Hydrogen in a hard sphere with a trigonal field

In atomic units and without spin, H = ½p² − 1/r + 0.2(x³ − 3xy²) in the continuum ball r < 3, with ψ = 0 at its wall. Enclose E, the lowest level with L_z ≡ 0 mod 3, odd parity in y and odd parity in z. Levels are counted within that sector.

Bounds are rounded outwards (lower ones and floors down, upper ones up). Gaps come from the printed numbers.

Split off U = 0.2(x³ − 3xy²), which is at least −5.4 in the ball. The rest separates, and local energies bound its first levels:
level | orbital (m) | at least | with U = −5.4
1 | 5g (3) | 3.237 | −2.163
2 | 7i (3) | 5.689 | 0.289
3 | 6g (3) | 7.028 | 1.628
4 | 8k (6) | 7.109 | 1.709
5 | 9l (3) | 8.657 | 3.257
6 | 10m (6) | 10.333 | 4.933
7 | 8i (3) | 10.681 | 5.281
8 | 7g (3) | 11.909 | 6.509

Try f = r⁴(3 − r)Y(4, 3), where Y(ℓ, m) are normalized spherical harmonics with Condon–Shortley signs, taken real and going as sin mφ.
  (x³ − 3xy²)Y(4, 3) = r³[−(4√143/143)Y(7, 6)], and ⟨r³⟩ = 3861/280.
With ⟨½p²⟩ = 13/3 and ⟨1/r⟩ = 13/30, E ≤ 13/3 − 13/30 ≤ 3.900, and the variance is 11.84. Temple's bound E ≥ ⟨H⟩ − variance/(ρ − ⟨H⟩) needs a floor ρ under level 2 but above ⟨H⟩, and 0.289 is too low.

To raise it, replace U by sU − 5.4(1 − s), so that every level rises with s. A floor ρ for one level then stays valid at larger s. There, each negative root of (H − ρ)v = μ(H − ρ)²v in a basis gives a floor ρ + 1/μ for one of the levels below (Lehmann). With 123 polynomials, and each s chosen beforehand from their Ritz values:
s | floor used | new floors, from level 1 | seconds, given the matrices
0.2 | 6.509 for level 8 | −1.089, 1.360, 2.648, 2.848, 4.327, 6.004, 6.368 | 0.006
0.25 | 6.368 for level 7 | −0.823, 1.624, 2.897, 3.139, 4.591, 6.269 | 0.006
0.55 | 6.269 for level 6 | 0.761, 3.189, 4.388, 4.887, 6.153 | 0.006
0.75 | 6.153 for level 5 | 1.801, 4.209, 5.385, 6.048 | 0.005
0.85 | 6.048 for level 4 | 2.316, 4.712, 5.886 | 0.005
1 | 5.886 for level 3 | 3.081, 5.459 | 0.005
With ρ = 5.459 as the floor for level 2, the single function f gives E ≥ 3.9000 − 11.84/1.559 ≥ −3.7. Four orthogonal functions, each normalized, do better:
function | row of H | row of H² | coefficient
r⁴(3 − r)Y(4, 3) | 3.90000, 2.01511, −0.98131, 0 | 27.0486, 53.6985, −14.3721, −7.6394 | 100
r⁴(3 − r)(r − 33/14)Y(4, 3) | 2.01511, 9.44949, −0.59544, −0.72172 | 53.6985, 195.1770, −18.0056, −29.1548 | −27
r⁷(3 − r)Y(7, 6) | −0.98131, −0.59544, 9.10417, 4.78147 | −14.3721, −18.0056, 149.7578, 278.3712 | 16
r⁷(3 − r)(r − 51/20)Y(7, 6) | 0, −0.72172, 4.78147, 19.21283 | −7.6394, −29.1548, 278.3712, 890.1774 | −5
That mixture has ⟨H⟩ ≈ 34232.44104/11010 ≈ 3.10921, ⟨H²⟩ ≈ 108184.8952/11010 ≈ 9.8261 and variance 0.159, so 3.041 ≤ E ≤ 3.110.

Lehmann's lower bound is Temple's for the best mixture. Here it and Ritz's upper bound use polynomials in r, x, y and z that vanish at the wall, and Δ ≈ 2.38 is the distance to level 2.
degree | functions | Lehmann from 5.459 | Ritz | gap/Δ | seconds, given the matrices
5 | 1 | −3.7 | 4.0 | 3.2 | 0.004
6 | 2 | 2.90 | 3.25 | 0.15 | 0.006
7 | 4 | 2.98 | 3.24 | 0.11 | 0.004
8 | 7 | 3.01 | 3.15 | 0.059 | 0.004
9 | 11 | 3.066 | 3.089 | 0.0097 | 0.004
11 | 23 | 3.0782 | 3.0840 | 0.0024 | 0.004
13 | 41 | 3.08174 | 3.08202 | 1.2e-4 | 0.006
15 | 67 | 3.081918 | 3.081947 | 1.2e-5 | 0.008
18 | 123 | 3.08194383 | 3.08194435 | 2.2e-7 | 0.01
The first floor, 0.289, is below E itself.

The best function has ⟨x³ − 3xy²⟩ ≈ −1.61 (f has 0), and its largest weights are 0.9584 on Y(4, 3), 0.0395 on Y(7, 6), 0.0014 on Y(6, 3), 5.9e-4 on Y(10, 9) and 3.3e-5 on Y(8, 3) (uncertified).

Scaling the applied field:
factor | steps in s | level 2's floor before | after | lower | upper
0.1 | 1 | 5.149 | 5.687 | 3.23570 | 3.23572
0.3 | 3 | 4.069 | 5.668 | 3.22370 | 3.22371
0.7 | 4 | 1.909 | 5.575 | 3.16257 | 3.16258
1 | 6 | 0.289 | 5.459 | 3.08194 | 3.08195
1.3 | 8 | −1.331 | 5.307 | 2.96815 | 2.96816